Delsarte–Yudin bounds for 75 particles on the sphere S² with the Gaussian core exp(−15r²)

N = 75 classical particles lie on the unit sphere in ℝ³, and r is the chord between two. The energy E sums exp(−15r²) over all 2775 pairs, and E₀ is its minimum.

Bounds are rounded outwards (lower ones down, upper ones up). Gaps come from the printed bounds, and shares of the gap are rounded so that they add up.

With t = x·y = 1 − r²/2, a pair has f(t) = exp(30t − 30). The zonal polynomials of S² are P₁ = t, P₂ = (3t² − 1)/2, P₃ = (5t³ − 3t)/2, P₄ = (35t⁴ − 30t² + 3)/8, P₅ = (63t⁵ − 70t³ + 15t)/8, P₆ = (231t⁶ − 315t⁴ + 105t² − 5)/16, … By the addition theorem, each structure factor S_k = 1 + (2/75) Σ_pairs P_k(t) is a sum of squares. For h = Σ c_k P_k,
E = 2812.5 c₀ − 37.5 h(1) + Σ_pairs (f − h) + 37.5 Σ_(k≥1) c_k S_k,
so E₀ ≥ 2812.5 c₀ − 37.5 h(1) if h ≤ f and c₁, c₂, … ≥ 0.

Where should h touch f? The uniform moments are ⟨t^j⟩ = 0, 1/3, 0, 1/5, 0, 1/7, 0, 1/9, 0, … If S₁ to S_m vanished, a particle's 74 partners would have Σ t^j = 75⟨t^j⟩ − 1 = −1, 24, −1, 14, −1, 68/7, −1, 22/3, −1, … up to j = m. Rule m, the Gauss or Radau quadrature for these sums, puts w partners at each root t of a polynomial. As f's derivatives are nonnegative, its Hermite interpolant there is an h ≤ f. Each has c_k ≥ 0, and proves E₀ ≥ 37.5 Σ w f. The last column is the rule's own 1 + Σ w P_(m+1)(t), which no real configuration can make negative. The table skips some m, and its entries are calculated from the unrounded t and w.
m | polynomial | t (w) | f(t) | lower bound | S_(m+1)
1 | 74t + 1 | −0.014 (74) | 6.239×10⁻¹⁴ | 1×10⁻¹⁰ | −36
2 | (t + 1)(73t − 23) | −1 (18.49), 0.315 (55.51) | 8.8×10⁻²⁷, 1.192×10⁻⁹ | 2×10⁻⁶ | −39
3 | 71t² + 2t − 23 | −0.583 (36.96), 0.555 (37.04) | 2.3×10⁻²¹, 1.605×10⁻⁶ | 0.002 | −27
4 | (t + 1)(115t² − 42t − 23) | −1 (8.21), −0.300 (37.87), 0.666 (27.92) | 8.8×10⁻²⁷, 1.1×10⁻¹⁷, 4.406×10⁻⁵ | 0.04 | −29
5 | 110t³ + 5t² − 64t − 1 | −0.778 (20.51), −0.016 (32.82), 0.748 (20.67) | 6.8×10⁻²⁴, 5.858×10⁻¹⁴, 0.0005256 | 0.4 | −22
7 | 413t⁴ + 28t³ − 342t² − 12t + 33 | −0.864 (12.81), −0.352 (24.02), 0.316 (24.05), 0.831 (13.12) | 5.2×10⁻²⁵, 2.4×10⁻¹⁸, 1.238×10⁻⁹, 0.006339 | 3.11 | −19
11 | 3003t⁶ + 462t⁵ − 3885t⁴ − 420t³ + 1225t² + 70t − 55 | −0.934 (6.23), −0.671 (13.13), −0.261 (17.04), 0.203 (17.09), 0.617 (13.36), 0.893 (7.14) | 6.3×10⁻²⁶, 1.7×10⁻²², 3.7×10⁻¹⁷, 4.146×10⁻¹¹, 1.015×10⁻⁵, 0.04038 | 10.81 | −12
14 | degree 8 | −1 (1.07), −0.897 (6.38), …, 0.379 (12.85), 0.688 (10.04), 0.904 (5.99) | 8.8×10⁻²⁷, 1.9×10⁻²⁵, …, 8.108×10⁻⁹, 8.485×10⁻⁵, 0.05531 | 12.456 | −2.8
15 | degree 8 | −0.971 (2.79), −0.845 (6.66), …, 0.388 (12.49), 0.690 (9.89), 0.904 (5.96) | 2.1×10⁻²⁶, 9.1×10⁻²⁵, …, 1.068×10⁻⁸, 9.144×10⁻⁵, 0.05573 | 12.487 | 8.7
At m = 16, the rule has a root outside (−1, 1). Rule 15 has S₁₇ = 13, S₁₈ = −8.2, S₁₉ = −1.9, S₂₀ = 1.4, S₂₁ = −1.3.

Rule 15 violates S₁₈ ≥ 0. Linear programs go further, with h ≤ f proved in interval arithmetic.
degree | k > 15 held at S_k ≈ 0 | nearest shells t (w) with w ≥ 0.01, uncertified | lower bound | next S_k ≤ −0.002 (k ≤ 40) | seconds
18 | 18 | 0.39 (12.4), 0.69 (9.86), 0.904 (5.95) | 12.491 | S₁₉ = −10 | 0.09
19 | 18, 19 | 0.395 (12.07), 0.691 (9.79), 0.904 (5.95) | 12.499 | S₂₀ = −8.8 | 0.1
20 | 18, 19, 20 | 0.409 (10.95), 0.693 (9.67), 0.904 (5.93) | 12.509 | S₂₁ = −7.5 | 0.1
21 | 18, 19, 20, 21 | 0.446 (7.26), 0.695 (9.43), 0.904 (5.92) | 12.521 | S₂₂ = −6.2 | 0.09
40 | 17, 18, 19, 20, 21, 22, 23, 24, 25, 29, 30, 31, 35, 36, 37, 38, 39, 40 | 0.638 (5.02), 0.72 (5.63), 0.905 (5.83) | 12.567 | – | 0.3

The best of 1000 numerical descents has, numerically, the point group D3, 13 kinds of site and the Delaunay coordinations 5 (×12), 6 (×63), with t from −0.998 to 0.923. Its verified energy gives 12.567 ≤ E₀ ≤ 12.822. Relative to the upper bound, the gap is 100% at degree 1, 100% at 2, 100% at 3, 100% at 4, 97% at 5, 76% at 7, 16% at 11, 2.9% at 14, 2.6% at 15, 2.6% at 18, 2.5% at 19, 2.4% at 20, 2.3% at 21 and 2.0% at 40.

Of the remaining gap of 0.255, Σ (f − h) supplies 47.3% (all shares are uncertified, and from unrounded values). Here the trial's pairs are assigned to the relaxed optimum's nearest shell in t, for the first 7 of 18:
r | partners, relaxed | partners, trial | share of gap
0.437 | 5.83 | 5.84 | 40.9%
0.748 | 5.63 | 5.52 | 4.4%
0.851 | 5.02 | 5.04 | 0.1%
0.979 | 0.11 | 1.28 | under 0.1%
1.105 | 9.99 | 8.48 | 0.1%
1.229 | 3.63 | 4.56 | under 0.1%
1.353 | 1.56 | 2.56 | under 0.1%
The S_k supply 52.7%, with 27.9% from those that the next table leaves out. Forbidding P_k at degree 40 adds the last column to the relative gap. A 0 means zero within the solvers' tolerance.
k | c_k | relaxed S_k | trial S_k | share of gap | loss
1 | 0.0360 | 0 | 0 | 0% | 98%
2 | 0.0555 | 0 | 0.00034 | 0.3% | 98%
13 | 0.00351 | 0 | 0.024 | 1.3% | 5.5%
14 | 0.00101 | 0 | 0.13 | 1.9% | 1.1%
15 | 0 | 0.49 | 3.8 | 0% | 0
16 | 0 | 13 | 7.0 | 0% | 0
17 | 0.000372 | 0 | 1.5 | 8.1% | 0.027%
18 | 0.000847 | 0 | 0.47 | 5.9% | 0.31%
19 | 0.00111 | 0 | 0.45 | 7.3% | 0.29%

No slack term can exceed the gap, so a ground state has every r ≥ 0.14 (by interval bounds on the last f − h; the trial's least is 0.393) and S₁ ≤ 0.255/(37.5c₁) ≤ 0.19, or |Σx| ≤ 3.8.